Which operators carry a lower bound: 6 electrons in 5 orbitals of [CH₂=CHCH₂···H···H]⁻ with H1 1.32 Å from C2 and 1.01 Å from H10

The reacting complex [CH₂=CHCH₂···H···H]⁻, with H1 1.32 Å from C2 and 1.01 Å from H10, in a straight line. Bond lengths in Å: C2–H5 1.09. We keep 6 electrons in 5 localized RHF/6-31G* orbitals, and freeze the other 20. Filled in the mean field: 1 = σ(C2–H5), 2 = σ(H1–C2), 3 = σ(H1–H10). Empty: 4 = σ*(C2–H5), 5 = σ*(C2–H1–H10).

Let a_p and b_p remove an up and a down electron from orbital p, and E_pq = a_p†a_q + b_p†b_q. Then H = Σ h_pq E_pq + ½ Σ (pq|rs) (E_pq E_rs − δ_qr E_ps) is defined by these rounded integrals, with h_pq = h_qp and (pq|rs) = (qp|rs) = (rs|pq). Any others are set to zero. That can drop small repulsion integrals. With that and the rounding, this H is only a model of the active space. Energies are in millihartree.
h11 = −2321, h22 = −2287, h33 = −1722, h44 = −1491, h55 = −1466, h12 = −156, h13 = 20, h14 = −208, h15 = −57, h23 = −187, h24 = −56, h25 = −39, h34 = 7, h35 = 203, h45 = −25
(11|11) = 671, (11|22) = 411, (11|33) = 210, (11|44) = 625, (11|55) = 331, (22|22) = 598, (22|33) = 321, (22|44) = 434, (22|55) = 520, (33|33) = 554, (33|44) = 213, (33|55) = 472, (44|44) = 632, (44|55) = 348, (55|55) = 617
(12|12) = 23, (14|14) = 152, (15|15) = 10, (23|23) = 20, (24|24) = 25, (25|25) = 113, (35|35) = 100, (45|45) = 12
(11|12) = 22, (11|13) = −6, (11|14) = −8, (11|15) = 13, (11|23) = −12, (11|24) = 28, (11|25) = 82, (11|34) = −4, (11|35) = −54, (11|45) = 6, (22|12) = 30, (22|13) = −7, (22|14) = 95, (22|15) = 17, (22|23) = 21, (22|24) = 9, (22|25) = 35, (22|34) = −2, (22|35) = −98, (22|45) = 5, (33|12) = 11, (33|13) = −6, (33|14) = 23, (33|15) = 6, (33|23) = 30, (33|25) = −85, (33|34) = 4, (33|35) = 58, (33|45) = 8, (44|12) = 17, (44|13) = −5, (44|14) = 2, (44|15) = 11, (44|23) = −13, (44|24) = 19, (44|25) = 92, (44|34) = −3, (44|35) = −57, (55|12) = 22, (55|13) = −7, (55|14) = 70, (55|15) = 13, (55|23) = 51, (55|24) = 5, (55|25) = −73, (55|35) = −68, (55|45) = 6
(12|13) = −4, (12|14) = 9, (12|15) = 14, (12|23) = 2, (12|24) = 19, (12|25) = 3, (12|34) = −3, (12|35) = −5, (12|45) = 13, (13|14) = −2, (13|15) = −3, (13|24) = −3, (13|45) = −3, (14|15) = 3, (14|23) = −5, (14|24) = −3, (14|25) = 35, (14|35) = −17, (15|24) = 12, (15|34) = −2, (15|35) = −3, (15|45) = 10, (23|25) = −39, (23|35) = −25, (24|25) = 2, (24|34) = −4, (24|35) = −2, (24|45) = 16, (25|35) = 11, (25|45) = −3, (34|35) = 3, (34|45) = −3

E₀ is the lowest energy of this finite-basis H for 6 electrons with total spin 0. ⟨H⟩ is linear in the moments γ_pq = ⟨E_pq⟩ and Γ(pq|rs) = ⟨E_pq E_rs⟩ − δ_qr γ_ps, the spin-free one- and two-electron reduced density matrices (RDMs). As H is real, we can take the state to be real, with γ_pq = γ_qp and Γ(pq|rs) = Γ(rs|pq) = Γ(qp|sr). Minimizing ⟨H⟩ over all values of the moments that meet a chosen set of necessary conditions is a semidefinite program, and gives a lower bound (the variational 2-RDM method, or bootstrap).

Our operators are the excitations E_pq, the triplet excitations M_pq = √6 b_p†a_q, the singlet pairs S_pq = b_q a_p + b_p a_q, the triplet pairs T_pq = √6 a_q a_p, the hole pairs S† and T†, and c_p = √2 a_p and c†. The square roots only clear fractions. Averaging a state over all directions of its spin leaves γ and Γ unchanged, so we always do so, for trial states too. Then γ and Γ determine the averages of our operators' products. Normal ordering gives
⟨M_pq†M_rs⟩ = 3δ_pr γ_qs − Γ(qp|rs) − 2Γ(qs|rp)
⟨S_pq†S_rs⟩ = Γ(pr|qs) + Γ(ps|qr)
⟨T_pq†T_rs⟩ = Γ(pr|qs) − Γ(ps|qr)
For holes, add 2δ_pq w_rs + 2δ_rs w_pq − δ_ps w_rq − δ_rq w_ps to each Γ(pq|rs), where w = δ − γ.

The N-representability conditions that we impose are:
- Sum rules, two for the number of electrons and one for the total spin: R = Σ γ_pp − 6, R_pq = Σ_r Γ(pq|rr) − 5γ_pq and V_pq = Σ_r Γ(pr|rq) + γ_pq are zero.
- Box bounds: 0 ≤ γ_pp ≤ 2, 0 ≤ Γ(pp|qq) ≤ 4, and any other γ is within ±1 and Γ within ±2.
- ⟨A†A⟩ ≥ 0 for each single operator A above.
- The square O†O has ⟨O†O⟩ ≥ 0 for every real combination O of the operators in a chosen basis, so that their moment matrix ⟨A†B⟩ is positive semidefinite. It has a block for each type of operator, and the constant 1 counts as type E. Complete blocks give the P (S, T), Q (S†, T†) and G (E, M) conditions.

This H is small enough to diagonalize, so we do that first. To make a trial state, we take the main kets of the exact lowest state, and optimize and round their amplitudes. This trial state, which we don't normalize, gives an upper bound. In its kets, pq creates the singlet pair a_p†b_q† + a_q†b_p†, and pp creates a_p†b_p†.
ψ = 500|11 22 33⟩ − 43|22 33 44⟩ − 31|11 33 55⟩ − 30|11 22 55⟩ − 7|11 33 44⟩ + 5|12 33 45⟩ + 4|14 22 35⟩ − 4|14 25 33⟩ − 3|11 25 33⟩ − 3|12 33 44⟩ + 3|22 44 55⟩ + 3|33 44 55⟩ − 2|11 22 35⟩ − 2|11 23 44⟩ + |14 22 55⟩
Its energy is U ≈ −7183.948, and its correlation energy, counted from its first ket, is 29. The orbitals hold 1.98, 1.99, 1.99, 0.02 and 0.02 electrons. By the gap we mean U minus the lower bound, and by a gain or loss a rise or fall of the lower bound. We also use E₀ to judge our progress and decide when to stop.

We start with all 111 operators in the basis. The bound is then −7185.250, and the gap is 1.302. Adding the T1 and T2 conditions as well, ⟨O†O + OO†⟩ ≥ 0 for every cubic O, would leave 0.174. The question is which of our operators the bound needs, if we let the gap grow to a limit of about 4.2. Choices are made before rounding, and ties or very near ties are broken arbitrarily. Gains, losses and computed bounds follow from the rounded gaps, so a very small gain or loss shows as zero. Moments, matrix entries, weights and other diagnostics are each rounded from unrounded values, so they can disagree in the last digits, or show as zero when small. Numbers are computed in floating point unless they are called proved. Proved bounds are rounded outwards, and the windows between them come from the printed numbers, as do percentages. By the minimizer we mean the optimal moments, taken near their analytic centre if they aren't unique.

Leaving aside the smallest blocks:
block | operators | gap without it | gap with no other block
E | 26 | 22.55 | 35.6
M | 25 | 3.13 | 234.0
S | 15 | 2.155 | 2138
S† | 15 | 4.97 | 1651
T | 10 | 1.302 | 6730
T† | 10 | 1.627 | 6597

The dual solution is a certificate: it writes ⟨H⟩ as the bound plus nonnegative terms, such as weighted squares. A term's slack is its value in ψ, so the slacks add up to the gap and show where the bound, or ψ, falls short. In a tight certificate, an operator's square can therefore have a large weight only if the operator nearly annihilates ψ. A certificate's split into squares isn't unique, so squares that we quote in different places can come from different splits.

These are some of the certificate's main squares:
weight | operator | slack
458 | E14 + 0.13 E25 + 0.11 E22 + 0.09 E41 + … | 0.08
248 | E25 + 0.44 E44 + 0.41 E11 − 0.84 + … | 0.10
155 | S33† + 0.51 S23† + 0.19 S22† − 0.15 S25† + … | 0.02
90 | S55 + 0.14 S44 + 0.1 S45 + 0.07 S22 + … | 0.05
54 | M25 + 0.72 M35 + 0.48 M14 − 0.26 M44 + … | 0.04
32 | M14 − 0.71 M35 + 0.32 M11 − 0.27 M32 + … | 0.03
To see why E14 and E41 go together, note that E14|22 33 44⟩ = E41|11 22 33⟩. These kets have amplitudes −43 and 500 in ψ, so they cancel in E14 + 0.086 E41. Its square averages to 0.0019 in ψ, against 0.017 for E14 alone.
The sum E11 + E44 counts the electrons in σ(C2–H5) and σ*(C2–H5) together, and that number fluctuates much less than its parts: its variance is 0.0010 in ψ, against 0.032 for E44 alone.
Since S33† puts an electron into the nearly full σ(H1–H10), it nearly annihilates ψ, and its square averages to only 0.014 there.

Losses from leaving out sum rules instead: the R_pp → 0.000; the other R_pq → 0.000; the spin rules → 0.045; all but R → 0.515.

We first remove the whole of blocks T, c and c†, which leaves a gap of 1.302. We then try removing each operator in turn, and drop E33, E43, M15, M33, M34, M45, M54, S14, S15, S24, S34, S35, S24† and T23†, which add little. That leaves a gap of 1.322. From here we remove one operator at a time. Removing an operator is like adding an infinite ε to its diagonal entry in the moment matrix. As ε grows, the bound falls at the rate Z, the operator's diagonal entry in the certificate's Gram matrix. But Z shrinks as other operators take over, at first over the range r = −Z/(dZ/dε). So Zr is a rough guide to the loss. It is usually too low, and far too low if the others can't take over fully. One extra solve gives Z and r for every operator, from the interior-point solver's Hessian on the central path at a barrier weight of gap/200. The first time, we try every removal by solving again. After that we try the four with the least Zr, five at random, and those that lost least when last tried. We take the one that loses least, and the tables show it with a random sample of the others that we tried.

Next we remove these, with the gap after each: M12 → 1.324; M43 → 1.327; M31 → 1.331; T45† → 1.338; E51 → 1.345; S23 → 1.354.

With 71 operators left, the gap is 1.354. We try 12 removals, and show 8.
operator | Z | r | Zr | loss
E11 | 68 | 0.0033 | 0.22 | 0.951
E45 | 14 | 0.0092 | 0.13 | 0.289
M13 | 0.30 | 0.039 | 0.012 | 0.010
S12 | 0.012 | 1.0 | 0.012 | 0.008
S22 | 0.45 | 1.4 | 0.63 | 0.728
S13† | 6.1 | 0.0017 | 0.010 | 0.028
S23† | 59 | 0.0010 | 0.059 | 0.490
S35† | 191 | 0.0014 | 0.27 | 0.169
We remove S12, which takes a singlet pair from σ(C2–H5) and σ(H1–C2).

With 70 operators left, the gap is 1.362. We try 10 removals, and show 6.
operator | Z | r | Zr | loss
1 | 308 | 0.00033 | 0.10 | 0.198
M13 | 0.28 | 0.040 | 0.011 | 0.010
M21 | 0.76 | 0.016 | 0.012 | 0.013
M24 | 2.0 | 0.0051 | 0.010 | 0.033
M55 | 37 | 0.0011 | 0.041 | 0.067
S13† | 6.1 | 0.0017 | 0.010 | 0.028
We remove M13, which moves an electron from σ(H1–H10) to σ(C2–H5) and flips its spin.

Next we remove these, with the gap after each: S34† → 1.380; M21 → 1.391.

With 67 operators left, the gap is 1.391. We try 12 removals, and show 7.
operator | Z | r | Zr | loss
S25 | 2.2 | 0.0080 | 0.018 | 0.017
S12† | 20 | 0.0013 | 0.026 | 0.080
S13† | 6.0 | 0.0018 | 0.011 | 0.036
S45† | 0.036 | 0.54 | 0.019 | 0.025
S55† | 1.3 | 0.67 | 0.87 | 2.47
T12† | 2.1 | 0.0054 | 0.011 | 0.020
T24† | 0.93 | 0.017 | 0.016 | 0.019
We remove S25, which takes a singlet pair from σ(H1–C2) and σ*(C2–H1–H10).
The new minimizer has Γ(24|54) = −0.0015 (0.0001 in ψ; coefficient 32 in ⟨H⟩, counting every term with this moment) and Γ(24|24) = −0.045 (−0.028 in ψ; coefficient 25 in ⟨H⟩). For A = S44, B = S25, C = S11 and D = S22,
⟨A†A⟩ = 2Γ(44|44) = 0.03344
⟨A†B⟩ = 2Γ(24|54) = −0.0031, ⟨B†B⟩ = Γ(22|55) + Γ(25|52) = 0.0083
⟨A†C⟩ = 2Γ(14|14) = −0.3513, ⟨B†C⟩ = 2Γ(12|15) = 0.000, ⟨C†C⟩ = 2Γ(11|11) = 3.96
⟨A†D⟩ = 2Γ(24|24) = −0.089, ⟨B†D⟩ = 2Γ(22|25) = −0.028, ⟨C†D⟩ = 2Γ(12|12) = 0.01, ⟨D†D⟩ = 2Γ(22|22) = 3.98
So O = A + 0.4B + 0.09C + 0.03D has ⟨O†O⟩ = −0.0012, against 0.0026 in ψ.

Next we remove these, with the gap after each: T13† → 1.426; T24† → 1.447.

With 64 operators left, the gap is 1.447. We try 12 removals, and show 6.
operator | Z | r | Zr | loss
E32 | 27 | 0.0016 | 0.043 | 0.055
M24 | 1.9 | 0.0067 | 0.013 | 0.039
M25 | 55 | 0.0050 | 0.28 | 1.075
M32 | 11 | 0.0040 | 0.044 | 0.039
S15† | 1.4 | 0.015 | 0.021 | 0.026
S45† | 0.025 | 0.63 | 0.016 | 0.014
We remove S45†, which puts a singlet pair into σ*(C2–H5) and σ*(C2–H1–H10).
The new minimizer has Γ(12|33) = 0.0036 (0.0024 in ψ; coefficient 22 in ⟨H⟩). For A = S13†, B = S12†, C = S23† and D = S45†,
⟨A†A⟩ = 2 − γ11 − γ33 + Γ(11|33) + Γ(13|31) = 0.00037
⟨A†B⟩ = −γ23 + Γ(11|23) + Γ(12|31) = −0.00065, ⟨B†B⟩ = 2 − γ11 − γ22 + Γ(11|22) + Γ(12|21) = 0.0027
⟨A†C⟩ = −γ12 + Γ(12|33) + Γ(13|32) = 0.00049, ⟨B†C⟩ = −γ13 + Γ(12|23) + Γ(13|22) = −0.00106, ⟨C†C⟩ = 2 − γ22 − γ33 + Γ(22|33) + Γ(23|32) = 0.0009
⟨A†D⟩ = Γ(14|35) + Γ(15|34) = 0.030, ⟨B†D⟩ = Γ(14|25) + Γ(15|24) = −0.067, ⟨C†D⟩ = Γ(24|35) + Γ(25|34) = 0.012, ⟨D†D⟩ = 2 − γ44 − γ55 + Γ(44|55) + Γ(45|54) = 1.97
So O = A − 0.8B − 0.6C − 0.04D has ⟨O†O⟩ = −0.0011, against 0.00048 in ψ.

Next we remove S13, which leaves a gap of 1.486.

With 62 operators left, the gap is 1.486. We try 11 removals, and show 5.
operator | Z | r | Zr | loss
E14 | 423 | 0.031 | 13 | 10.92
M24 | 2.0 | 0.0064 | 0.013 | 0.032
M52 | 0.29 | 1.3 | 0.38 | 1.164
S14† | 16 | 0.0029 | 0.046 | 0.136
S15† | 1.2 | 0.017 | 0.020 | 0.029
We remove S15†, which puts a singlet pair into σ(C2–H5) and σ*(C2–H1–H10).
The new minimizer has Γ(24|24) = −0.049 (−0.028 in ψ; coefficient 25 in ⟨H⟩) and Γ(25|25) = −0.128 (−0.123 in ψ; coefficient 113 in ⟨H⟩). For A = S22†, B = S15†, C = S55† and D = S44†,
⟨A†A⟩ = 4 − 4γ22 + 2Γ(22|22) = 0.01905
⟨A†B⟩ = 2Γ(12|52) = −0.00138, ⟨B†B⟩ = 2 − γ11 − γ55 + Γ(11|55) + Γ(15|51) = 0.0147
⟨A†C⟩ = 2Γ(25|25) = −0.2561, ⟨B†C⟩ = −2γ15 + 2Γ(15|55) = −0.0135, ⟨C†C⟩ = 4 − 4γ55 + 2Γ(55|55) = 3.963
⟨A†D⟩ = 2Γ(24|24) = −0.0971, ⟨B†D⟩ = 2Γ(14|54) = 0.000, ⟨C†D⟩ = 2Γ(45|45) = 0.004, ⟨D†D⟩ = 4 − 4γ44 + 2Γ(44|44) = 3.96
So O = A + 0.2B + 0.065C + 0.024D has ⟨O†O⟩ = −0.00018, against 0.0011 in ψ.

Next we remove M42, which leaves a gap of 1.542.

With 60 operators left, the gap is 1.542. We try 11 removals, and show 5.
operator | Z | r | Zr | loss
M24 | 1.5 | 0.011 | 0.017 | 0.042
M32 | 10 | 0.0043 | 0.043 | 0.031
S13† | 8.4 | 0.0016 | 0.013 | 0.045
T12† | 2.3 | 0.0071 | 0.016 | 0.040
T34† | 2.8 | 0.023 | 0.064 | 0.134
We remove M32, which moves an electron from σ(H1–C2) to σ(H1–H10) and flips its spin.
The new minimizer has Γ(44|55) = 0.007 (0.002 in ψ) and Γ(24|43) = −0.0008 (−0.0001 in ψ; coefficient −8 in ⟨H⟩). For A = M32, B = M23, C = M44 and D = M55,
⟨A†A⟩ = 3γ22 − 2Γ(22|33) − Γ(23|32) = 0.02158
⟨A†B⟩ = −3Γ(23|23) = −0.02279, ⟨B†B⟩ = 3γ33 − 2Γ(22|33) − Γ(23|32) = 0.02645
⟨A†C⟩ = −Γ(23|44) − 2Γ(24|43) = 0.00117, ⟨B†C⟩ = −Γ(23|44) − 2Γ(24|43) = 0.00117, ⟨C†C⟩ = 3γ44 − 3Γ(44|44) = 0.00461
⟨A†D⟩ = −Γ(23|55) − 2Γ(25|53) = 0.00031, ⟨B†D⟩ = −Γ(23|55) − 2Γ(25|53) = 0.00031, ⟨C†D⟩ = −Γ(44|55) − 2Γ(45|54) = −0.00254, ⟨D†D⟩ = 3γ55 − 3Γ(55|55) = 0.00344
So O = A + 0.9B − 0.9C − 0.8D has ⟨O†O⟩ = −0.00068, against 0.0054 in ψ.

Next we remove these, with the gap after each: M23 → 1.576; M44 → 1.583; T12† → 1.619; M51 → 1.670.

With 55 operators left, the gap is 1.670. We try 11 removals, and show 7.
operator | Z | r | Zr | loss
E11 | 100 | 0.0070 | 0.70 | 3.55
E13 | 2.2 | 0.014 | 0.031 | 0.079
M24 | 1.2 | 0.018 | 0.022 | 0.067
M55 | 11 | 0.0053 | 0.058 | 0.102
S33 | 0.41 | 1.6 | 0.66 | 1.001
S13† | 11 | 0.0025 | 0.028 | 0.193
T34† | 3.6 | 0.025 | 0.090 | 0.233
We remove M24, which moves an electron from σ*(C2–H5) to σ(H1–C2) and flips its spin.
The new minimizer has Γ(22|24) = −0.015 (0.000 in ψ; coefficient 18 in ⟨H⟩). For A = M22, B = M35, C = M24 and D = M53,
⟨A†A⟩ = 3γ22 − 3Γ(22|22) = 0.0013
⟨A†B⟩ = −Γ(22|35) − 2Γ(23|52) = −0.0006, ⟨B†B⟩ = 3γ55 − 2Γ(33|55) − Γ(35|53) = 0.0254
⟨A†C⟩ = 3γ24 − 3Γ(22|24) = 0.0055, ⟨B†C⟩ = −2Γ(23|54) − Γ(24|53) = 0.0008, ⟨C†C⟩ = 3γ44 − 2Γ(22|44) − Γ(24|42) = 0.014
⟨A†D⟩ = −Γ(22|35) − 2Γ(23|52) = −0.001, ⟨B†D⟩ = −3Γ(35|35) = 0.374, ⟨C†D⟩ = −Γ(24|35) − 2Γ(25|34) = −0.093, ⟨D†D⟩ = 3γ33 − 2Γ(33|55) − Γ(35|53) = 5.95
So O = A + B − 0.8C − 0.07D has ⟨O†O⟩ = −0.0091, against 0.0064 in ψ.

With 54 operators left, the gap is 1.737. We try 9 removals, and show 5.
operator | Z | r | Zr | loss
E12 | 36 | 0.019 | 0.68 | 1.26
M22 | 13 | 0.0023 | 0.030 | 0.043
S22 | 0.47 | 1.5 | 0.71 | 1.085
S45 | 3.4 | 0.016 | 0.054 | 0.601
T15† | 1.4 | 0.041 | 0.057 | 0.108
We remove M22, which flips the spin in σ(H1–C2). That makes E22 matter more: its loss rises from 1.48 to 288.1.
The new minimizer has this moment matrix. For A = M22 and B = M11,
⟨A†A⟩ = 3γ22 − 3Γ(22|22) = 0.0006
⟨A†B⟩ = −Γ(11|22) − 2Γ(12|21) = −0.0032, ⟨B†B⟩ = 3γ11 − 3Γ(11|11) = 0.0042
So O = A + 0.6B has ⟨O†O⟩ = −0.0017, against 0.0020 in ψ.

Next we remove these, with the gap after each: M11 → 1.825; E13 → 1.882.

With 51 operators left, the gap is 1.882. We try 10 removals, and show 6.
operator | Z | r | Zr | loss
1 | 470 | 0.00056 | 0.26 | 1.14
E15 | 51 | 0.0091 | 0.46 | 2.15
M25 | 51 | 0.0057 | 0.29 | 1.44
S12† | 3.4 | 0.0094 | 0.032 | 0.089
S13† | 10 | 0.0034 | 0.034 | 0.253
S14† | 12 | 0.0031 | 0.037 | 0.759
We remove S12†, which puts a singlet pair into σ(C2–H5) and σ(H1–C2).
The new minimizer has Γ(12|22) = −0.003 (0.001 in ψ; coefficient 60 in ⟨H⟩) and γ12 = 0.0040 (0.0012 in ψ; coefficient −312 in ⟨H⟩). For A = S12†, B = S22† and C = S33†,
⟨A†A⟩ = 2 − γ11 − γ22 + Γ(11|22) + Γ(12|21) = 0.007
⟨A†B⟩ = −2γ12 + 2Γ(12|22) = −0.014, ⟨B†B⟩ = 4 − 4γ22 + 2Γ(22|22) = 0.020
⟨A†C⟩ = 2Γ(13|23) = 0.005, ⟨B†C⟩ = 2Γ(23|23) = 0.016, ⟨C†C⟩ = 4 − 4γ33 + 2Γ(33|33) = 0.016
So O = A + 0.9B − 0.8C has ⟨O†O⟩ = −0.023, against 0.0020 in ψ.

With 50 operators left, the gap is 1.971. We try 10 removals, and show 7.
operator | Z | r | Zr | loss
M14 | 82 | 0.012 | 1.0 | 2.78
M35 | 27 | 0.0026 | 0.070 | 0.173
M55 | 10 | 0.0048 | 0.048 | 0.107
S14† | 13 | 0.0033 | 0.043 | 0.744
S55† | 1.1 | 1.6 | 1.8 | 2.92
T15† | 0.89 | 0.045 | 0.040 | 0.079
T35† | 102 | 0.0032 | 0.33 | 0.272
We remove T15†, which puts a triplet pair into σ(C2–H5) and σ*(C2–H1–H10).
The new minimizer has γ12 = 0.006 (0.001 in ψ; coefficient −312 in ⟨H⟩) and γ55 = 0.0175 (0.0161 in ψ). For A = T25† and B = T15†,
⟨A†A⟩ = 6 − 3γ22 − 3γ55 + Γ(22|55) − Γ(25|52) = 0.0003
⟨A†B⟩ = −3γ12 + Γ(12|55) − Γ(15|52) = −0.0136, ⟨B†B⟩ = 6 − 3γ11 − 3γ55 + Γ(11|55) − Γ(15|51) = 0.042
So O = A + 0.3B has ⟨O†O⟩ = −0.0041, against 0.0041 in ψ.

Next we remove M55, which leaves a gap of 2.182.

With 48 operators left, the gap is 2.182. We try 13 removals, and show 8.
operator | Z | r | Zr | loss
E14 | 425 | 0.053 | 23 | 47.1
M35 | 17 | 0.0023 | 0.039 | 0.130
M53 | 0.082 | 0.50 | 0.041 | 0.188
S11 | 0.10 | 0.77 | 0.077 | 0.290
S55 | 79 | 0.021 | 1.7 | 1.38
S13† | 8.5 | 0.0031 | 0.026 | 0.323
S25† | 50 | 0.0030 | 0.15 | 0.304
T35† | 110 | 0.0043 | 0.47 | 0.491
We remove M35, which moves an electron from σ*(C2–H1–H10) to σ(H1–H10) and flips its spin.
The new minimizer has Γ(13|54) = −0.006 (0.002 in ψ; coefficient −6 in ⟨H⟩) and Γ(15|34) = 0.011 (−0.016 in ψ; coefficient −4 in ⟨H⟩). For A = M14, B = M35, C = M41 and D = M53,
⟨A†A⟩ = 3γ44 − 2Γ(11|44) − Γ(14|41) = 0.050
⟨A†B⟩ = −2Γ(13|54) − Γ(14|53) = 0.018, ⟨B†B⟩ = 3γ55 − 2Γ(33|55) − Γ(35|53) = 0.026
⟨A†C⟩ = −3Γ(14|14) = 0.54, ⟨B†C⟩ = −Γ(14|35) − 2Γ(15|34) = −0.06, ⟨C†C⟩ = 3γ11 − 2Γ(11|44) − Γ(14|41) = 5.94
⟨A†D⟩ = −Γ(14|35) − 2Γ(15|34) = −0.06, ⟨B†D⟩ = −3Γ(35|35) = 0.38, ⟨C†D⟩ = −2Γ(13|54) − Γ(14|53) = 0.02, ⟨D†D⟩ = 3γ33 − 2Γ(33|55) − Γ(35|53) = 5.95
So O = A − B − 0.1C + 0.1D has ⟨O†O⟩ = −0.050, against 0.012 in ψ.

Next we remove S25†, which leaves a gap of 2.572.

With 46 operators left, the gap is 2.572. We try 10 removals, and show 5.
operator | Z | r | Zr | loss
E31 | 5.9 | 0.010 | 0.059 | 32.9
S22 | 0.41 | 1.9 | 0.78 | 1.18
S45 | 5.1 | 0.026 | 0.13 | 0.92
S14† | 7.7 | 0.0029 | 0.022 | 0.71
T34† | 3.7 | 0.029 | 0.11 | 0.323
We remove T34†, which puts a triplet pair into σ(H1–H10) and σ*(C2–H5).

Next we remove these, with the gap after each: S13† → 3.09; S11 → 3.40.

With 43 operators left, the gap is 3.40. We try 10 removals, and show 6.
operator | Z | r | Zr | loss
E22 | 57 | 0.022 | 1.3 | 350
E23 | 33 | 0.0091 | 0.30 | 12.77
E31 | 12 | 0.0057 | 0.068 | 40.8
M41 | 0.85 | 2.7 | 2.3 | 3.01
S44 | 2.6 | 0.036 | 0.094 | 0.21
S45 | 7.6 | 0.013 | 0.10 | 0.45
We remove S44, which takes a singlet pair from σ*(C2–H5).

With 42 operators left, the gap is 3.61. We try 10 removals, and show 6.
operator | Z | r | Zr | loss
E31 | 10 | 0.0058 | 0.058 | 40.8
S45 | 3.5 | 0.013 | 0.046 | 0.30
S14† | 10 | 0.0030 | 0.030 | 0.57
S22† | 79 | 0.023 | 1.8 | 4.10
S33† | 139 | 0.041 | 5.7 | 3.46
T14† | 135 | 0.00081 | 0.11 | 0.89
We remove S45, which takes a singlet pair from σ*(C2–H5) and σ*(C2–H1–H10).

Every removal that we try now would take the gap past our limit, so we stop. A check of all the removals shows that the cheapest, of S14†, would raise it to 4.36. We end with these 41 operators, for which the bound is −7187.86 and the gap is 3.91:
Block E: all but E13, E33, E43 and E51
Block M: M14, M25, M41, M52, M53
Block S: S22, S33, S55
Block S†: S11†, S14†, S22†, S23†, S33†, S35†, S44†, S55†
Block T†: T14†, T25†, T35†

Losses don't add. Two operators that can stand in for each other lose more together than the sum, and two that need each other lose less. We try a random 40 of the 536 pairs that share an orbital or a block. These are the three that lose most relative to the sum, the two that lose least, and three more at random:
A | B | without A | without B | without both
1 | E31 | 13.13 | 40.9 | 120.9
1 | E55 | 13.13 | 253.3 | 741
E12 | M25 | 2.24 | 1.39 | 3.35
E23 | E52 | 12.41 | 8.65 | 158.2
E24 | M25 | 26.7 | 1.39 | 27.7
E45 | E54 | 21.82 | 31.0 | 147.8
S14† | S35† | 0.45 | 0.98 | 1.59
S44† | T14† | 2.70 | 0.81 | 2.96

The sum-of-squares certificate for the conditions that we chose, rounded to rational numbers and verified in exact arithmetic, proves E₀ ≥ −7187.86. These are some of its main squares:
weight | operator | slack
444 | E14 + 0.14 E22 + 0.13 E25 − 0.16 + … | 0.17
359 | E25 + 0.4 E44 + 0.38 E11 − 1.16 + … | 0.54
267 | E35 − 0.21 E22 − 0.13 E44 + 0.65 + … | 0.20
139 | S33† + 0.39 S35† + 0.25 S22† + 0.11 S23† + … | 0.03
95 | M14 + 0.28 M25 − 0.09 M41 − 0.03 M52 + … | 0.10
75 | E11 + 0.95 E44 − 0.76 E12 − 1.77 + … | 0.61
Since E14 puts an electron into the nearly full σ(C2–H5), it nearly annihilates ψ, and its square averages to only 0.017 there.

With the trial state, we have proved −7187.86 ≤ E₀ ≤ −7183.94, a window of 3.92, or 14% of ψ's correlation energy. Our earlier diagonalization gave E₀ ≈ −7184.12, so the lower bound is off by 3.74 and the upper by 0.18.